The one-dimensional exponential model of He₂⁺

Three electrons on a continuous line repel by w(r) = exp(−r/2), in atomic units. Fixed nuclei of charges 2 and 2 at x = −2.5 and 2.5 attract each with v(x) = −2 exp(−|x + 2.5|/2) − 2 exp(−|x − 2.5|/2). E is the lowest doublet, and E′ the second doublet. Nuclear repulsion is not included.

Bounds, including those on v and orbital energies, are rounded outwards (lower ones down, upper ones up). Gaps come from the printed numbers.

Cutting the line at ±10 with Neumann conditions can only lower E, and v ≥ −0.051 outside. With one, two or three electrons out there, their repulsion dropped and the rest bounded as below, the energy is at least −2.876 − 0.051 = −2.927, −1.514 − 2 × 0.051 = −1.616 or −3 × 0.051 = −0.153. So a lower bound for |x| < 10 holds on the whole line, up to −2.927.

At the nuclei, v(2.5) = −2 exp(−2.5) − 2 = −2.164. Inside the cuts, orbitals 1 to 5 have energies of at least −1.514, −1.473, −0.933, −0.656, −0.413. Dropping w gives E ≥ −2 × 1.514 − 1.473 = −4.501.

A preliminary trial state gives E ≤ −3.64. Bazley's inequality w ≥ P[P(w + c)⁻¹P]⁻¹P − c holds for any projection P and shift c > 0. If P keeps the orbital products with energy under the cutoff −3.64 + 3c, all others stay at or above −3.64, and a finite matrix gives the bound. Projected singly, the pairs in the orbitals (1,1,2), even or odd under exchange, would trade means for harmonic means:
pair | number | ⟨w⟩ | 1/⟨1/(w + 0.05)⟩ − 0.05
(1,1) even | 1 | 0.390 | 0.198
(1,2) odd | 1.5 | 0.387 − 0.266 ≈ 0.121 | 0.095
(1,2) even | 0.5 | 0.387 + 0.266 ≈ 0.653 | 0.570
First order is about −4.501 + 0.390 + 1.5 × 0.121 + 0.5 × 0.653 ≈ −3.603. The cutoff −3.49 keeps ten doublets and gives −3.692. The best trial state's main configurations in the first eight orbitals have these uncertified weights.
orbitals | energy | in that matrix's lowest state | in the best trial state
(1,1,2) | −2 × 1.514 − 1.473 = −4.501 | 0.9751 | 0.9459
(1,2,3) | −1.514 − 1.473 − 0.933 = −3.920 | 0.0187 | 0.0189
(1,1,4) | −2 × 1.514 − 0.656 = −3.684 | 0.0062 | 0.0116
(1,2,5) | −1.514 − 1.473 − 0.413 = −3.400 | left out | 0.0114
(2,3,3) | −1.473 − 2 × 0.933 = −3.339 | left out | 0.0046
(1,3,4) | −1.514 − 0.933 − 0.656 = −3.103 | left out | 0.0030
(2,4,4) | −1.473 − 2 × 0.656 = −2.785 | left out | 0.0009
all others | – | under 0.0005 | 0.0037

Rayleigh–Ritz with walls at ±10 gives upper bounds, and gaps are relative to w's effect, 0.849.
c | cutoff | Neumann states | lower | upper | gap | time
0.05 | −3.49 | 10 | −3.692 | −3.625 | 7.9% | 20 ms
0.2 | −3.04 | 27 | −3.665 | −3.644 | 2.5% | 30 ms
0.5 | −2.14 | 91 | −3.6558 | −3.6499 | 0.69% | 40 ms
1 | −0.64 | 366 | −3.6531 | −3.6511 | 0.24% | 90 ms
2 | 2.36 | 1468 | −3.65204 | −3.65155 | 0.058% | 1.2 s
So −3.65204 ≤ E ≤ −3.65155. Removing electrons in turn (the least spin is lowest, by Lieb–Mattis) leaves He₂²⁺ in [−2.87542, −2.87541], costing 0.77613 to 0.77663, then He₂³⁺ in [−1.51388, −1.51387], costing 1.36153 to 1.36155.

The same method encloses the other state.
state | bound without w (inside the cuts) | main orbitals and weight | lower | upper | minus E
second doublet | −4.460 | (1,2,2), 95% | −3.60479 | −3.60424 | [0.04676, 0.04780]

Moving the two nuclei gives:
distance | nuclear repulsion | that plus E | E′ − E
4 | 4w(4) = 0.5413 | [−3.3610, −3.3591] | [0.1037, 0.1078]
4.5 | 4w(4.5) = 0.4216 | [−3.3417, −3.3399] | [0.0693, 0.0734]
5 | 4w(5) = 0.32833999 | [−3.32371, −3.32321] | [0.04676, 0.04780]
5.5 | 4w(5.5) = 0.2557 | [−3.3112, −3.3092] | [0.0284, 0.0326]
6.5 | 4w(6.5) = 0.1551 | [−3.2938, −3.2917] | [0.0097, 0.0140]
The total rises at each step outwards.